A ground-state bootstrap for a spin-½ chain with XXX, YYZ and ZYY terms

Each site n ∈ ℤ has a spin ½, with Pauli matrices Xₙ, Yₙ, Zₙ, and

H = Σₙ [−XₙXₙ₊₁Xₙ₊₂ + 0.5 (YₙYₙ₊₁Zₙ₊₂ + ZₙYₙ₊₁Yₙ₊₂)].

Without a trial state, bound ⟨XₙXₙ₊₂⟩ and the energy per site, e, in every translation-invariant ground state.

Bounds are rounded outwards (lower ones down, upper ones up). Widths and percentages come from the printed bounds.

A ground state is stationary and no local operator A can lower its energy, so ⟨[H, A]⟩ = 0 and ⟨A†[H, A]⟩ ≥ 0. Here

[H, Xₙ] = 2i(0.5Yₙ₋₂Yₙ₋₁Yₙ − 0.5Zₙ₋₂Yₙ₋₁Zₙ − 0.5Yₙ₋₁ZₙZₙ₊₁ − 0.5Zₙ₋₁ZₙYₙ₊₁ + 0.5YₙYₙ₊₁Yₙ₊₂ − 0.5ZₙYₙ₊₁Zₙ₊₂),
[H, Yₙ] = 2i(−Xₙ₋₂Xₙ₋₁Zₙ − 0.5Yₙ₋₂Yₙ₋₁Xₙ − Xₙ₋₁ZₙXₙ₊₁ − 0.5XₙYₙ₊₁Yₙ₊₂ − ZₙXₙ₊₁Xₙ₊₂),
[H, Zₙ] = 2i(Xₙ₋₂Xₙ₋₁Yₙ + 0.5Zₙ₋₂Yₙ₋₁Xₙ + Xₙ₋₁YₙXₙ₊₁ + 0.5Yₙ₋₁XₙZₙ₊₁ + 0.5Zₙ₋₁XₙYₙ₊₁ + 0.5XₙYₙ₊₁Zₙ₊₂ + YₙXₙ₊₁Xₙ₊₂).

A semidefinite program over locally translation-invariant density matrices on four spins gives only ⟨XₙXₙ₊₂⟩ ≥ −1. Each line adds one equation, or the real part of one inequality, rescaled and with its strings translated to the origin. It was picked for its gain and brevity, from up to 12 violated ones tried at that step. Its value at the previous optimum and the program's new bound follow. Any last steps that gained almost nothing are left out.
- A = 2Y₁Z₂ + Z₁Y₂ + 2iZ₁Z₂: ⟨24X₁X₂ − 36X₁X₂X₃ + 21Y₁Y₂Z₃ + 15Z₁Y₂Y₃ − 8Z₁Z₂Z₃ − 8X₁X₂X₄ − 8X₁X₃X₄ + 24X₁X₂X₃X₄ − 8X₁Y₂Y₃Z₄ − 4Z₁Y₂Y₃X₄⟩ ≤ 0 (was 24.00), and now ⟨XₙXₙ₊₂⟩ ≥ −0.791.
- A = 2Y₁ − 2iZ₁ − iZ₁X₂: ⟨16X₁ + 40X₁X₂ + 24X₁X₃ + 54X₁X₂X₃ − 13Y₁Y₂Z₃ − 4Y₁Z₂Y₃ − 15Z₁Y₂Y₃ + 8X₁X₂X₄ + 8X₁X₂X₃X₄ − 4Z₁Y₂Y₃X₄⟩ ≥ 0 (was −5.43), and now ⟨XₙXₙ₊₂⟩ ≥ −0.748.
- A = Y₁Z₂ + Z₁Y₂ + iZ₁Z₂: ⟨4X₁X₂ − 6X₁X₂X₃ + 3Y₁Y₂Z₃ + 3Z₁Y₂Y₃ − 2Z₁Z₂Z₃ − 2X₁X₂X₄ − 2X₁X₃X₄ + 4X₁X₂X₃X₄ − X₁Y₂Y₃Z₄ − Z₁Y₂Y₃X₄⟩ ≤ 0 (was 0.24), and now ⟨XₙXₙ₊₂⟩ ≥ −0.744.

Starting afresh from e ≤ 1.339:
- A = Y₂ + iZ₂ − 2X₁Y₂: ⟨16X₁ − 16X₁X₂ − 12X₁X₃ + 36X₁X₂X₃ − 11Y₁Y₂Z₃ − 4Y₁Z₂Y₃ − 19Z₁Y₂Y₃ + 8Z₁Z₂Z₃ + 8X₁X₃X₄ − 8X₁X₂X₃X₄ + 4X₁Z₂Y₃Y₄⟩ ≥ 0 (was −87.89), and now e ≤ 0.572.
- A = X₁Y₂ − 3iX₁Z₂: ⟨24X₁X₂ + 12X₁X₃ + 60X₁X₂X₃ − 29Y₁Y₂Z₃ − 13Z₁Y₂Y₃ − 6Y₁Y₂Z₃X₄ − 6Z₁Y₂Y₃X₄⟩ ≥ 0 (was −48.32), and now e ≤ 0.230.
- A = Y₂ + 2iZ₂ + 2X₁Y₂: ⟨32X₁ + 8X₁X₂ − 54X₁X₂X₃ + 17Y₁Y₂Z₃ − 8Y₁Z₂Y₃ + 25Z₁Y₂Y₃ + 16Z₁Z₂Z₃ + 16X₁X₃X₄ − 8X₁X₂X₃X₄ + 4X₁Z₂Y₃Y₄⟩ ≤ 0 (was 34.30), and now e ≤ 0.150.
The short conditions tried left ⟨XₙXₙ₊₂⟩ ≤ 1 almost or wholly unchanged.

The state may be averaged over complex conjugation and over the Pauli strings that commute with H, which settles many equations. With the remaining ones that fit the window (for single strings A within it), and the inequalities of all A on k adjacent spins, the bounds are as follows. Widths are those of e, relative to the estimate |e| ≈ 1.15121 from the trial state below.

spins | k | equations | ⟨XₙXₙ₊₂⟩ | e | width / |e| | time
3 | 1 | 0 | −0.781 to 1 | −1.415 to 0.001 | 123% | 0.05 s
4 | 2 | 0 | −0.664 to 1 | −1.339 to 0.001 | 116% | 0.09 s
5 | 3 | 4 | −0.448 to 0.852 | −1.158 to −0.308 | 74% | 0.3 s
6 | 4 | 20 | −0.298 to 0.850 | −1.1548 to −0.533 | 54% | 7 s

A matrix-product state of bond dimension 32 has ⟨XₙXₙ₊₂⟩ = 0.8355 and proves e ≤ −1.15121. On six spins:

conditions | ⟨XₙXₙ₊₂⟩
equations only | −1 to 1
equations, k = 1 | −0.779 to 1
equations, k = 2 | −0.646 to 0.881
equations, k = 3 | −0.432 to 0.850
equations, k = 4 | −0.298 to 0.850
e ≤ −1.15121 only | −0.211 to 0.878
equations, k = 4, e ≤ −1.15121 | −0.173 to 0.840

On six spins positivity alone gives e ≥ −1.1548, and commutators add nothing to these digits. Without a trial state, the best bounds are −0.298 ≤ ⟨XₙXₙ₊₂⟩ ≤ 0.850 and −1.1548 ≤ e ≤ −0.533. They come from the first table's row for six spins. The programs' certificates are not printed.